Bound states of a network with seven attractive vertices and four leads

The wires are AB, AC, AI, BF, CD, DF, DG, EF, GH, HI of length 1; CE of length 2. Half-infinite leads start at D (two of them) and I (two of them). A continuous ψ has the energy ∫ψ′² + Σαψ(vertex)², with α = −3/2 at A and G; α = −1 at B, C, E and H; α = −1/2 at D; α = 0 at F and I. Count the levels λ = −κ² below the continuum, and bound them.

Bounds on λ and κ are rounded outwards (lower ones down, upper ones up), and for the supersolution κ coth κℓ is rounded down and κ/sinh κℓ up. Percentages and factors come from the printed bounds, and are rounded up.

For given vertex values, named after the vertices, the least energy is approached with ψ linear on the wires and nearly constant on the leads:

3A²/2 + B² + 3C²/2 + 5D²/2 + E²/2 + 3F² + G²/2 + H² + 2I² − 2AB − 2AC − 2AI − 2BF − 2CD − CE − 2DF − 2DG − 2EF − 2GH − 2HI
= (B − A − F)² + (1/2)(E − C − 2F)² + (1/2)(G − 2D − 2H)² − (H + 2D + I)² + 3(I − A/3 + 2D/3)² + (1/6)(A − 6C + 4D − 6F)² − 5(C − 3D/5 + 7F/5)² + (23/10)(D − 12F/23)² + (73/23)F².

With two negative squares, there are exactly two negative levels.

Cutting every wire at its midpoint lowers all levels, and forcing ψ = 0 at a vertex's neighbours raises the lowest. Either way, each attractive vertex is left at the centre of a star, whose κ solves one equation.

vertex | cut star | pinned star
A | κ[3 tanh(κ/2)] = 3/2, κ ≤ 1.044 | unbound: Σ1/ℓ = 3 ≥ 3/2
B, H | κ[2 tanh(κ/2)] = 1, κ ≤ 1.044 | unbound: Σ1/ℓ = 2 ≥ 1
C | κ[2 tanh(κ/2) + tanh(κ)] = 1, κ ≤ 0.745 | unbound: Σ1/ℓ = 5/2 ≥ 1
D | κ[2 + 3 tanh(κ/2)] = 1/2, κ ≤ 0.216 | unbound: Σ1/ℓ = 3 ≥ 1/2
E | κ[tanh(κ/2) + tanh(κ)] = 1, κ ≤ 0.888 | unbound: Σ1/ℓ = 3/2 ≥ 1
G | κ[2 tanh(κ/2)] = 3/2, κ ≤ 1.307 | unbound: Σ1/ℓ = 2 ≥ 3/2

So λ₁ ≥ −1.71. No pinned star binds, though the network does.

For given vertex values, the least energy plus κ²∫ψ² is a quadratic form. Its matrix Q has the diagonal α + κ×(leads) + Σκ coth κℓ and the off-diagonals −κ/sinh κℓ. At κ = 0.84, (κ coth κℓ, κ/sinh κℓ) is (1.224, 0.892) for ℓ = 1; (0.900, 0.325) for ℓ = 2. Rounded down and applied to (40, 40, 31, 29, 29, 24, 102, 79, 26), Q gives

A: 2.172×40 − 0.892×(40 + 31 + 26) = 0.356
B: 1.448×40 − 0.892×(40 + 24) = 0.832
C: 2.348×31 − 0.892×(40 + 29) − 0.325×29 = 1.815
D: 4.852×29 − 0.892×(31 + 24 + 102) = 0.664
E: 1.124×29 − 0.325×31 − 0.892×24 = 1.113
F: 3.672×24 − 0.892×(40 + 29 + 29) = 0.712
G: 0.948×102 − 0.892×(29 + 79) = 0.36
H: 1.448×79 − 0.892×(102 + 26) = 0.216
I: 4.128×26 − 0.892×(40 + 79) = 1.18

Such a positive vector with no negative row (a supersolution) makes Q positive semidefinite, so λ₁ ≥ −0.7056. In general Q has one negative pivot for each level below −κ². Take the pivots from A to I.

At κ = 0.833 they are 2.16, 1.07, 1.84, 4.40, 1.05, 1.70, 0.726, 0.344, 0.056, and at 0.832 the negative one is I's −0.0021, so −0.6939 ≤ λ₁ ≤ −0.6922.
At κ = 0.598 they are 1.85, 0.752, 1.16, 3.28, 0.667, −1.26, 0.725, 0.0076, 3.56, and at 0.597 the negative ones are F's −1.3 and H's −0.00047, so −0.3577 ≤ λ₂ ≤ −0.3564.

Against those upper bounds, κ² of the deepest cut stars overstates the binding energies by at most a factor of 2.5 and a factor of 3.1, and the supersolution, with κ set just above the numerical ground state's, overstates the first by at most 2.0%.

With R the inverse of the zero-energy form's matrix, changing one α by −1/Rᵥᵥ makes that form singular, and a level passes through zero.

vertex | α | Rᵥᵥ | the count becomes
A | −3/2 | 74/73 | 3 for α < −92/37 ≈ −2.49
B | −1 | 50/73 | 3 for α < −123/50 ≈ −2.46
C | −1 | 24/73 | 3 for α < −97/24 ≈ −4.04
D | −1/2 | 38/73 | 3 for α < −46/19 ≈ −2.42
E | −1 | 162/73 | 3 for α < −235/162 ≈ −1.45
F | 0 | 23/73 | 3 for α < −73/23 ≈ −3.17
G | −3/2 | −38/73 | 1 for α ≥ 8/19 ≈ 0.421
H | −1 | −12/73 | 1 for α ≥ 61/12 ≈ 5.08
I | 0 | 69/73 | 3 for α < −73/69 ≈ −1.06